Seven quantum particles joined as a network of 9 bonds: bounds from springs

Seven distinguishable particles of mass 1 move in the three-dimensional continuum at zero total momentum. They are bonded along 12, 15, 23, 26, 34, 45, 46, 47, 56, and H = Σpᵢ²/2mᵢ + Σ_bonds v(r), with ħ = 1. Bound the ground-state energy E for v = ln r and v = r⁴.

Bounds are rounded outwards (lower ones down, upper ones up), and the constants in their formulas in the safe direction. Percentages come from the printed numbers.

If the kinetic energy is at least Σap², with each p conjugate to its bond, then E is at least the sum of the lowest levels e(a) of ap² + v. The naive split divides each particle's 1/2m equally among its bonds. Any springs kr²/2 on the bonds give a split that wastes nothing: if their ground state has ⟨r²⟩ = (3/2)D on a bond, then a = kD²/2 and p = Σₗ⟨rₗ·r⟩pₗ/⟨r²⟩ (optimized Hall–Post). In the tables D, a and e are rounded down in turn, and sums count each bond of a row. For k = 1 the normal modes' z = ω² solve z⁶ − 18z⁵ + 127z⁴ − 446z³ + 816z² − 730z + 245 = 0, and are 0.824, 1.66, 2.24, 3.10, 4.81, 5.36, so Σω = ΣD ≈ 9.96.
bonds | naive a | D | a
12 | 1/4 + 1/6 = 5/12 | 1.14209 | 0.65218
15 | 1/4 + 1/6 = 5/12 | 1.14137 | 0.65136
23 | 1/6 + 1/4 = 5/12 | 1.14100 | 0.65094
26 | 1/6 + 1/6 = 1/3 | 1.06656 | 0.56877
34 | 1/4 + 1/8 = 3/8 | 1.11691 | 0.62374
45 | 1/8 + 1/6 = 7/24 | 1.01838 | 0.51854
46 | 1/8 + 1/6 = 7/24 | 1.00343 | 0.50343
47 | 1/8 + 1/2 = 5/8 | 1.30341 | 0.84943
56 | 1/6 + 1/6 = 1/3 | 1.02969 | 0.53013

For v = ln r, scaling gives e(a) ≥ 1.04433 + (ln a)/2. The best springs obey k ∝ 1/D, solved by iteration (0.06 s) and rounded.
bond | naive e | e at k = 1 | tuned k | D | a | e
12 | 0.6065 | 0.83061 | 0.82 | 1.24948 | 0.64009 | 0.82125
15 | 0.6065 | 0.82998 | 0.83 | 1.23895 | 0.63702 | 0.81885
23 | 0.6065 | 0.82966 | 0.82 | 1.24600 | 0.63653 | 0.81846
26 | 0.4950 | 0.76219 | 0.91 | 1.12420 | 0.57504 | 0.76767
34 | 0.5539 | 0.80831 | 0.85 | 1.20791 | 0.62009 | 0.80538
45 | 0.4282 | 0.71596 | 0.98 | 1.04695 | 0.53709 | 0.73353
46 | 0.4282 | 0.70117 | 1 | 1.02577 | 0.52610 | 0.72319
47 | 0.8093 | 0.96273 | 0.64 | 1.60548 | 0.82482 | 0.94803
56 | 0.4950 | 0.72701 | 0.97 | 1.05410 | 0.53889 | 0.73520
Summing over bonds gives E ≥ 5.0291 (naive), 7.16762 (k = 1) and 7.17156 (tuned k). Parabolas α + 0.423 kr²/2 that touch v lie above it, so envelope theory gives Σα + (3/2)Σω ≤ 0.0403 + 13.8393 × √0.423, and E ≤ 9.0412. A Gaussian with variances sD has ⟨H⟩ ≤ 3.4599/s + 4.5 ln s + 4.0636, so E ≤ 7.3809 at s = 0.769. Write it as exp(−ρ²/4s). Any function of this hyperradius ρ sees at most −0.76887∇² + 9 ln ρ − 8.6884 in 18 dimensions, the operator that reproduces those terms, so E ≤ 7.3395.
Thus 7.17156 ≤ E ≤ 7.3395. Relative to ⟨T⟩ = 4.5, the three splits fall short by 51%, 3.8% and 3.7%, and the envelope misses by 38%. Tuning the springs closes 2% of the gap left at k = 1.

For v = r⁴, scaling gives e(a) ≥ 3.79967 a^(2/3). The best springs obey k ∝ D, solved by iteration (0.06 s) and rounded.
bond | naive e | e at k = 1 | tuned k | D | a | e
12 | 2.119 | 2.85753 | 0.91 | 1.20057 | 0.65582 | 2.86815
15 | 2.119 | 2.85513 | 0.92 | 1.19873 | 0.66099 | 2.88320
23 | 2.119 | 2.85390 | 0.91 | 1.20133 | 0.65665 | 2.87057
26 | 1.826 | 2.60837 | 0.87 | 1.14060 | 0.56592 | 2.59965
34 | 1.975 | 2.77384 | 0.9 | 1.17987 | 0.62644 | 2.78184
45 | 1.671 | 2.45245 | 0.84 | 1.10061 | 0.50876 | 2.42151
46 | 1.671 | 2.40457 | 0.83 | 1.08849 | 0.49169 | 2.36704
47 | 2.777 | 3.40798 | 1 | 1.31077 | 0.85905 | 3.43366
56 | 1.826 | 2.48886 | 0.85 | 1.11360 | 0.52704 | 2.47918
Summing over bonds gives E ≥ 18.103 (naive), 24.70263 (k = 1) and 24.70480 (tuned k). Parabolas α + 3.96 kr²/2 that touch v lie below it, so envelope theory gives Σα + (3/2)Σω ≥ −7.044 + 14.142 × √3.96, and E ≥ 21.098. A Gaussian with variances sD has ⟨H⟩ ≤ 3.5356/s + 185.54 s², so E ≤ 25.017 at s = 0.212. Functions of its hyperradius see at most −0.78569∇² + 0.51539 ρ⁴ in 18 dimensions, so E ≤ 24.934.
Thus 24.70480 ≤ E ≤ 24.934. Relative to the best upper bound, the three splits fall short by 27%, 0.93% and 0.92%, and the envelope misses by 15%. Tuning the springs closes under 1% of the gap left at k = 1.